Lower bounds from smaller clusters, for α K⁺ K⁻ μ⁻

Four point charges move in continuous three-dimensional space, with H = Σ pᵢ²/2mᵢ + Σᵢ<ⱼ qᵢqⱼ/rᵢⱼ and ħ = 1. Particles 1 to 4 are α, K⁺, K⁻, μ⁻, with charges +2, +1, −1, −1 and masses 35.28, 4.672, 4.672, 1 in muon masses, so that energies are in muonic hartree. Only Coulomb forces act, and nothing decays. E is the bottom of the spectrum, at zero total momentum. Labels such as 13 name groups of particles. Bound E by splitting H.

Bounds are rounded outwards (lower ones down, upper ones up), with each ν in the sums over pairs rounded down. Gaps, and percentages of them, come from the printed numbers.

If H is split into pieces, E is at least the sum of their ground energies. An attraction −g/r with kinetic energy νk²/2, where the momentum k is conjugate to the separation, has the ground energy −g²/(2ν). An isolated pair has ν = 1/mᵢ + 1/mⱼ:
attracting pairs | g | ν | energy alone
13 | 2 | 1/35.28 + 1/4.672 | −8.251
14 | 2 | 1/35.28 + 1 | −1.945
23 | 1 | 1/4.672 + 1/4.672 | −1.168
24 | 1 | 1/4.672 + 1 | −0.4118

Drop the repulsions (12, 34) and divide each particle's kinetic energy equally among its attractions. Rounded down, the pairs get ν₁₃ = 0.1211; ν₁₄ = 0.5141; ν₂₃ = 0.2140; ν₂₄ = 0.6070, so E ≥ −½[4/0.1211 + 4/0.5141 + 1/0.2140 + 1/0.6070] ≥ −23.566. Better, particle 1 gives all to 13; 2 gives all to 23; 3 gives all to 13; 4 gives 0.67 to 14 and 0.33 to 24. Then ν₁₃ = 0.2423; ν₁₄ = 0.67; ν₂₃ = 0.2140; ν₂₄ = 0.33, and E ≥ −½[4/0.2423 + 4/0.67 + 1/0.2140 + 1/0.33] ≥ −15.091.

At zero total momentum p₁ can be eliminated, and any combination Σcₙpₙ with cⱼ − cᵢ = 1 (and c₁ = 0) is conjugate to the separation of i and j. A semidefinite program picks
k₁₃ = 0.254p₂ + p₃ + 0.123p₄, ν₁₃ = 0.236
k₁₄ = 0.087p₂ + 0.011p₃ + p₄, ν₁₄ = 0.78
k₂₃ = −0.851p₂ + 0.149p₃ − 0.165p₄, ν₂₃ = 0.263
k₂₄ = −0.263p₂ − 0.01p₃ + 0.737p₄, ν₂₄ = 0.434
To three decimals, Σνk² is 0.242p₂² + 0.242p₃² + 1.026p₄² + 0.057p₂·p₃ + 0.056p₂·p₄ + 0.056p₃·p₄, and twice the kinetic energy is 0.242p₂² + 0.242p₃² + 1.028p₄² + 0.057p₂·p₃ + 0.057p₂·p₄ + 0.057p₃·p₄. Unrounded, the latter minus the former is positive semidefinite. So E ≥ −½[4/0.236 + 4/0.78 + 1/0.263 + 1/0.434] ≥ −14.092.

A triple can also keep part of a repulsion. Each takes a positive part of the kinetic form, which fixes its three ν (rounded here, with their shares of the isolated values; the rest of each is spent in triples that lack that pair). Its energy is at least inf (hφ)/φ for its Hamiltonian h and any φ > 0 (Barta). Here log φ is a polynomial of 255 terms in compactified distances, and Bernstein expansions verify the infimum. With optimized shares:
134: potential −0.94/r₁₃ − 1.14/r₁₄ + 1/r₃₄, with ν₁₃ = 0.1134 (47%), ν₁₄ = 0.2576 (25%), ν₃₄ = 0.3052 (25%). Its pair 13 alone would have −3.896, and the triple is above −3.9678.
123: potential −1.06/r₁₃ − 1/r₂₃ + 1/r₁₂, with ν₁₃ = 0.1290 (53%), ν₂₃ = 0.1918 (45%), ν₁₂ = 0.0344 (14%). Its pair 13 alone would have −4.355, and the triple is above −4.3724.
124: potential −0.86/r₁₄ − 1/r₂₄ + 1/r₁₂, with ν₁₄ = 0.7696 (75%), ν₂₄ = 1.1184 (92%), ν₁₂ = 0.1391 (57%). Its pair 14 alone would have −0.4805, and the triple is above −0.5025.
No attraction goes to 234. So E ≥ −3.9678 − 4.3724 − 0.5025 ≥ −8.843.

From above, 200 correlated Gaussians give E ≤ −8.777, in ball arithmetic. Relative to that energy:
pieces | E ≥ | gap | seconds
pairs, equal shares | −23.566 | 168% | –
pairs, tuned shares | −15.091 | 72% | –
pairs, mixed momenta | −14.092 | 61% | 0.06
triples | −8.843 | 0.75% | 73
Thus −8.843 ≤ E ≤ −8.777, from the row for triples. Triples close 99% of the gap that pairs leave.

The rest is uncertified. The triples' own trial energies add up to −8.809, so up to about 52% of their gap comes from bounding them, and the rest from the splitting. With the repulsions dropped, the best triples would give about −13.8. In the Gaussian state the repulsion is 0.620 (12) and 0.917 (34), or 29% of the pairs' gap of 5.315. Each triple's mean in that state exceeds its bound. The last column is the loss, relative to |E|, of the best splitting without that triple and its copies.
triple | mean | excess, over all copies | loss without it
134 | −3.9355 | 0.0323 | 16%
123 | −4.3489 | 0.0235 | 21%
124 | −0.4927 | 0.0098 | 8.6%

The relaxations' optimal ⟨1/r⟩, beside the Gaussian state's:
pairs | coupling | pairs' optimum | triples' optimum | Gaussians
12 | +2 | dropped | 0.36 | 0.310
13 | −2 | 8.47 | 8.2 | 8.23
14 | −2 | 2.56 | 0.95 | 0.950
23 | −1 | 3.80 | 0.38 | 0.310
24 | −1 | 2.30 | 0.53 | 0.428
34 | +1 | dropped | 0.88 | 0.917